A sum of squares for two coupled anharmonic coordinates

(a) A particle in two dimensions has H = −∇² + V with V = 2x⁴ − x²y/4 + 2y² (ħ²/2m = 1). E₀ is its lowest energy. Enclose E₀ between a sum of squares and a Gaussian.
(b) As in (a), with V = 2x⁴ − x²y/4 + 4y².

Bounds are rounded outwards (lower ones down, upper ones up). Gaps and percentages come from the rounded numbers as printed.

(a) For any real vector field W, H = ΣAᵢ†Aᵢ + U with Aᵢ = ∂ᵢ + Wᵢ and U = V + div W − |W|². So E₀ ≥ min U.

W = (4x/3, 4y/3) has div W = 8/3 and |W|² = 16x²/9 + 16y²/9, so
  U = 2x⁴ − x²y/4 − 16x²/9 + 2y²/9 + 8/3
    = 2(x² − y/16 − 4/9)² + (247/1152)(y − 64/247)² + 45160/20007
and E₀ ≥ 45160/20007 > 2.25.

W = (6x/5, 7y/5 − 1/25) has div W = 13/5 and |W|² = 36x²/25 + 49y²/25 − 14y/125 + 1/625, so
  U = 2x⁴ − x²y/4 − 36x²/25 + y²/25 + 14y/125 + 1624/625
    = 2(x² − y/16 − 29/80)² + x²/100 + (103/3200)(y + 171/515)² + 1201/515
and E₀ ≥ 1201/515 > 2.33.

Upper bound. Let ψ² be Gaussian with variances (α, β) and mean (0, y₀), so that its kinetic energy is 1/(4α) + 1/(4β). Here ⟨V⟩ = 6α² − y₀α/4 + 2y₀² + 2β. With α = 3/10, β = 2/5 and y₀ = 1/50, E₀ ≤ (5/6 + 5/8) + (27/50 − 3/2000 + 1001/1250) = 83929/30000 < 2.80.

So 2.33 ≤ E₀ ≤ 2.80, a gap of 17% of the zero-point energy. Numerically (uncertified) E₀ ≈ 2.749. On the same scale the lower bounds 2.25 and 2.33 miss it by 18% and 15%, and the upper by 1.9%.

(b) W = (3x/2, 3y/2) has div W = 3 and |W|² = 9x²/4 + 9y²/4, so
  U = 2x⁴ − x²y/4 − 9x²/4 + 7y²/4 + 3
    = 2(x² − y/16 − 9/16)² + (223/128)(y − 9/223)² + 2109/892
and E₀ ≥ 2109/892 > 2.364.

W = (5x/4, 31y/16) has div W = 51/16 and |W|² = 25x²/16 + 961y²/256, so
  U = 2x⁴ − x²y/4 − 25x²/16 + 63y²/256 + 51/16
    = 2(x² − y/16 − 13/32)² + x²/16 + (61/256)(y − 13/61)² + 88905/31232
and E₀ ≥ 88905/31232 > 2.846.

Upper bound. Here ⟨V⟩ = 6α² − y₀α/4 + 4y₀² + 4β. With α = 1/4, β = 1/4 and y₀ = 0, E₀ ≤ (1 + 1) + (3/8 + 1) = 27/8 = 3.375.

So 2.846 ≤ E₀ ≤ 3.375, a gap of 16% of the zero-point energy. Numerically (uncertified) E₀ ≈ 3.3355. On the same scale the lower bounds 2.364 and 2.846 miss it by 29% and 15%, and the upper by 1.2%.